Bounds on the strength of the ³A₂ → ³B₂ line of triplet NCl

NCl has a bond of 1.62 Å, with z pointing from N to Cl. Ĥ is the Coulomb Hamiltonian of 12 electrons (12 more are frozen) in 8 orbitals: 5σ² 6σ² 7σ² 2π⁴ 3π² of Hartree–Fock (ROHF) in cc-pVTZ, and the virtual combination closest to the STO-3G space. Its rounded integrals define a finite-basis problem, not the continuum one. Energies are in mEh, with totals counted from E(ROHF) = −513.896 Eh. The spin-averaged Fock levels are 5σ −1258 (60% on Cl), 6σ −922 (51% on Cl), 7σ −570 (60% on N), 2π −539 (93% on Cl), 3π −188 (93% on N) and 8σ 343 (51% on N). Percentages are uncertified weights of orbitals on atoms and, below, of vectors in excitations i → a of the ROHF determinant (only the largest are listed). The active orbitals are then relaxed to minimize the mean energy of the two states below (CASSCF), and keep their names.

ψ₀ is the lowest of 96 ³A₂ states and ψ₁ the lowest of 96 ³B₂ states (in C₂v), ω above it. In the full point group, either may be one component of a degenerate level. Bound T = |⟨ψ₁|Σx|ψ₀⟩|, with the sum over electrons, in bohr, and this component's oscillator strength f = ⅔ωT² (ω in Eh), given sharp floors under the next level of each symmetry. The trial pairs φ₀, φ₁ start from the determinant with ROHF's occupations and its best combination of single excitations (rank 0/1), and are improved by the Ritz method in their Krylov spaces. Bounds are rounded outwards. Widths are taken from the printed bounds; other table entries, intermediate steps and diagnostics use unrounded values.

As an exception, the bounds on f come from the printed ones on T and ω. The sines s₀ and s₁ and the margin e are rounded up.

ψ₁ is 92% 7σ → 3π and 4.7% 6σ → 3π. The second levels, rounded down and proved by untimed Cholesky factorizations, are β = 212 for ³A₂ (88% 2π → 3π) and 235 for ³B₂ (74% 3π → 8σ). Filling the highest eigenvalues of x in these orbitals, 0.95, 0.77, 0, 0, 0, 0 and −0.77, with 12 electrons gives ‖Σx‖ ≤ 2.7.

A trial state with mean energy E and spread σ is within an angle tan θ ≤ σ/(β − E) of its target; call the resulting sines s₀ and s₁. Let t = |⟨φ₁|Σx|φ₀⟩|, and let Δ_j = √(‖Σx φ_j‖² − t²) be the size of whatever else the operator makes of φ_j. Splitting each ψ along and across its φ, Cauchy–Schwarz puts T within e = s₁Δ₀ + s₀Δ₁ + s₀s₁‖Σx‖ of t cos θ₀ cos θ₁.

At Krylov 6, tan θ₀ ≤ 16.70/(212 + 38.52) and tan θ₁ ≤ 6.710/(235 − 160.19), so s₀ = 0.0666 and s₁ = 0.0894. There t = 0.2976, Δ₀ = 0.759 (76% 6σ → 3π and 7.1% 2π → 8σ) and Δ₁ = 0.313 (41% 7σ 2π → 3π 8σ and 21% 2π → 3π). So e = 0.0894×0.759 + 0.0666×0.313 + 0.0666×0.0894×2.7 ≈ 0.105, and T lies between 0.9938×0.2976 − e and 0.2976 + e, in [0.19, 0.41]. Temple's corrections σ²/(β − E) are 1.11 and 0.602, which put ω in [198.1, 199.9] about E₁ − E₀ = 198.71.
trial pair | dimensions | ms | t | Δ₀ | Δ₁ | s₀ | s₁ | T | ω | f
rank 0/1 | 1/7 | 0.3 | 0.3045 | 0.766 | 0.295 | 0.750 | 0.977 | [0, 3.3] | [−733, 451] | ≤ 3.3
Krylov 2 | 2/2 | 0.2 | 0.3066 | 0.758 | 0.306 | 0.346 | 0.712 | [0, 1.7] | [122, 228] | [0, 0.44]
Krylov 4 | 4/4 | 0.5 | 0.3032 | 0.754 | 0.308 | 0.148 | 0.199 | [0.01, 0.58] | [194.4, 203.1] | [0, 0.046]
Krylov 6 | 6/6 | 0.7 | 0.2976 | 0.759 | 0.313 | 0.0666 | 0.0894 | [0.19, 0.41] | [198.1, 199.9] | [0.004, 0.023]
Krylov 8 | 8/8 | 1 | 0.2937 | 0.764 | 0.314 | 0.0205 | 0.0450 | [0.250, 0.337] | [198.76, 199.03] | [0.0082, 0.0151]
Krylov 12 | 12/12 | 1 | 0.2925 | 0.765 | 0.312 | 0.00152 | 0.0264 | [0.271, 0.314] | [198.859, 198.913] | [0.0097, 0.0131]
Krylov 16 | 16/16 | 2 | 0.2923 | 0.765 | 0.312 | 0.000138 | 0.00291 | [0.2900, 0.2947] | [198.906, 198.908] | [0.01115, 0.01152]

At Krylov 16, 98% of e comes from the upper state's angle alone; the upper state is 75 below its β, and the lower one 251. T's interval, of first order in the errors, is 1.6% of its middle wide, while ω's, of second order, is 0.0010%. This space has no diffuse or outer correlating orbitals, so the real line can lie far from the model's. The starting pair gives f = 0.0115, inside the enclosure.